Periodic minorants for the fluxonium potential 2φ² + cos φ − 0.1 cos 2φ

A Josephson junction shunted by an inductor, at half a flux quantum, has H = 4n² + V in units of its charging energy, with V = 2φ² + cos φ − 0.1 cos 2φ. Here n = −i d/dφ, and φ runs over the whole line. Bound the two lowest levels, E₀ and E₁.

Bounds, including those on π² and E₁ − E₀, are rounded outwards (lower ones down, upper ones up). Gaps come from the printed numbers.

Replacing the cosines by −1.1 leaves an oscillator of frequency √32, so E₀ ≥ 1.72 and E₁ ≥ 7.38. To do better, take a whole number M, put z = cos(φ/M), and keep the first J of the positive terms in φ² = M²[2(1 − z) + (1/3)(1 − z)² + (4/45)(1 − z)³ + …], for |φ| ≤ πM. Neumann cuts at ±πM only lower the levels, so in each parity the lesser of the inner level and the least V outside is a lower bound. With M = 2, V > 77.3 outside, as π² > 9.8, and J = 1 gives V ≥ −0.8z⁴ + 2.8z² − 16z + 14.9 inside. The inner problem's lowest even and odd states ψ have the sign of a factor G, so μₜ = ∫zᵗGψ dφ are moments of a positive measure (Handy and Bessis). Write (H − E)Gh(z) = GR, with primes for d/dz. Then ∫GRψ dφ = 0 is their recursion.
For E₀, with G = 1 and μ₀ = 1:
  R = (z² − 1)h″ + zh′ + (−0.8z⁴ + 2.8z² − 16z + 14.9 − E)h
  −0.8μₜ₊₄ + 2.8μₜ₊₂ − 16μₜ₊₁ + [0.1(10t² + 149) − E]μₜ − t(t − 1)μₜ₋₂ = 0
  μ₄ = 18.625 − 1.25E − 20μ₁ + 3.5μ₂
  μ₅ = 19.875μ₁ − 1.25Eμ₁ − 20μ₂ + 3.5μ₃
  μ₆ = (1003 − 70E − 1120μ₁ + 574μ₂ − 20Eμ₂ − 320μ₃)/16
At E = 3.35,
  h = z⁴ + z² + 0.4z + 0.21
  h′ = 4z³ + 2z + 0.4
  h″ = 12z² + 2
  R = −0.8z⁸ + 2z⁶ − 16.32z⁵ + 30.182z⁴ − 14.88z³ − 2.262z² + 1.66z + 0.4255
R is positive for −1 < z < 1. As h > 0 too, the local energy E + R/h exceeds E, and E₀ > 3.35 (Barta).
For E₁, with G = sin(φ/4) and μ₀ = 1:
  R = (z² − 1)h″ + (2z + 1)h′ + (−0.8z⁴ + 2.8z² − 16z + 15.15 − E)h
  −0.8μₜ₊₄ + 2.8μₜ₊₂ − 16μₜ₊₁ + [0.05(20t² + 20t + 303) − E]μₜ + tμₜ₋₁ − t(t − 1)μₜ₋₂ = 0
  μ₄ = (303 − 20E − 320μ₁ + 56μ₂)/16
  μ₅ = (20 + 343μ₁ − 20Eμ₁ − 320μ₂ + 56μ₃)/16
  μ₆ = (2041 − 140E − 2160μ₁ + 1238μ₂ − 40Eμ₂ − 640μ₃)/32
At E = 8,
  h = z⁴ + z³ + 1.3z² + 0.9z + 0.36
  h′ = 4z³ + 3z² + 2.6z + 0.9
  h″ = 12z² + 6z + 2.6
  R = −0.8z⁸ − 0.8z⁷ + 1.76z⁶ − 13.92z⁵ + 14.502z⁴ + 4.87z³ − 5.297z² − 0.925z + 0.874
R is positive for −1 < z < 1, with minimum 0.18 at z ≈ 0.463. Also h > 0, so E₁ > 8.

The table has the best bounds found for other M and J too, each with an exactly checked h. Diagonalization guides the choice of M, E and the highest moment, and the times leave out the lower orders run first. The gap is from E₀'s lower bound to its best upper bound, which is given below, relative to E₁ − E₀ ≈ 5.22.

M | J | highest moment in either parity | E₀ ≥ | E₁ ≥ | gap | seconds
2 | 1 | 12 | 3.422 | 8.33 | 0.014 | 0.2
2 | 2 | 12 | 3.4891 | 8.659 | 0.0016 | 0.2
3 | 1 | 16 | 3.464 | 8.55 | 0.0064 | 0.3
3 | 3 | 20 | 3.49745 | 8.7141 | 3.0×10⁻⁵ | 0.5
4 | 4 | 32 | 3.4976021 | 8.715423 | 4.8×10⁻⁷ | 1
5 | 8 | 32 | 3.4976046201 | 8.715443835 | 1.5×10⁻⁹ | 2

For M = 3 and J = 3 the potential is −3.2z⁶ + 4.8z⁴ + 2.4z³ + 9z² − 55.8z + 43.7. Moments up to z⁸, z¹², z¹⁶ and z²⁰ give E₀ ≥ 2.70, 3.4883, 3.49737 and 3.49745.

From above, a Gaussian of variance v, and φ times it, have the energies
  1/v + 2v + exp(−0.5v) − 0.1 exp(−2v)
  3/v + 6v + (1 − v) exp(−0.5v) − 0.1(1 − 4v) exp(−2v)

oscillator states of each parity | v | E₀ ≤ | E₁ ≤
1 | 0.7 | 3.509 | 8.742
4 | 0.7 | 3.4976057 | 8.7154496
12 | 0.7 | 3.4976046279 | 8.715443907
45 | 0.3 | 3.4976046282 | 8.715443908

So the best bounds put the transition energy E₁ − E₀ in [5.2178392071, 5.2178392869].